Relaxation rate of a birth–death process with pairwise autocatalysis

A count n = 0, 1, 2, … rises by one at rate b(n) = 16 + 3n + 0.2n(n − 1) (inflow + division + pairwise autocatalysis) and falls by one at rate d(n) = 4n + 2n(n − 1) + 0.1n(n − 1)(n − 2) (decay + pairwise competition + three-body loss). Bound the generator's gap Δ, with no cut-off on n.

Bounds are rounded outwards (lower ones down, upper ones up), and the constant B in Hardy's inequality is rounded up. Percentages come from the printed bounds.

For any observable f, the differences f(n+1) − f(n) decay under a tridiagonal matrix whose row n is −d(n), a(n) = b(n) + d(n+1), −b(n+1). Constants drop out, so its lowest level is Δ. A positive trial vector with successive ratios v(n) gives Chen's Barta-type bound Δ ≥ inf κ(n), κ = a(n) − d(n)/v(n−1) − b(n+1)v(n).
With v = 1, κ = 0.3n² + 3.3n + 1, and runs 1, 4.6, 8.8, 13.6, 19, 25, …. Its least value is at n = 0, so Δ ≥ 1.

From π(n+1)/π(n) = b(n)/d(n+1), the equilibrium π runs 0.043, 0.173, 0.274, 0.249, 0.154, 0.071, 0.026, 0.0078, …, with median 3. Hardy's inequality gives Δ ≥ 1/(4B), where B is the largest product of a tail's probability and the resistance Σ1/(πb) between it and the median. From the unrounded π, the largest on each side are 0.216 × 0.468 for n ≤ 1 and 0.261 × 0.153 for n ≥ 4. So Δ ≥ 1/(4 × 0.102) ≥ 2.45.

To force κ ≥ x, take p(n) = b(n+1)v(n) from the pivots p(n) = a(n) − x − b(n)d(n)/p(n−1):
n | b | d | a | p at x = 9.9, rounded down | at 10, up
0 | 16 | 0 | 20 | 10.1 | 10
1 | 19 | 4 | 31 | 13.57 | 13.4
2 | 22.4 | 12 | 47 | 17.29 | 16.95
3 | 26.2 | 24.6 | 68.6 | 21.42 | 20.58
4 | 30.4 | 42.4 | 96.4 | 26.32 | 23.77
5 | 35 | 66 | 131 | 33.33 | 23.82
6 | 40 | 96 | 173 | 47.88 | 1.791
7 | 45.4 | 133 | 223 | – | −3158
As p(6) ≥ b(7), continue with v = 1. Then κ(7 + j) − 9.9 ≥ 0.3j² + 7.5j + 28.9 ≥ 0, so Δ ≥ 9.9. The pivot −3158 shows that a finite block has a level at or below 10, so Δ ≤ 10.

The same two tests, with x optimized:
pivots kept | tail v | Δ ≥ | Δ ≤ | width over the best upper bound | seconds
2 | 1 | 3.88 | 15.2 | 114% | 0.05
3 | 1 | 6.52 | 12.8 | 63% | 0.04
5 | 1 | 9.46 | 10.51 | 11% | 0.05
6 | 1 | 9.81 | 10.15 | 3.4% | 0.04
8 | 1 | 9.9338 | 9.955 | 0.21% | 0.04
9 | 1 | 9.9386 | 9.9429 | 0.043% | 0.04
11 | 1 | 9.93967 | 9.93981 | 0.0014% | 0.04

So 9.93967 ≤ Δ ≤ 9.93981, a width of 0.0014% of the upper bound. Hardy reaches 25% of that bound, and v = 1 reaches 10%. The test function n has ⟨b⟩/Var n ≈ 25.3/2.11, about 1.21 times that bound (uncertified).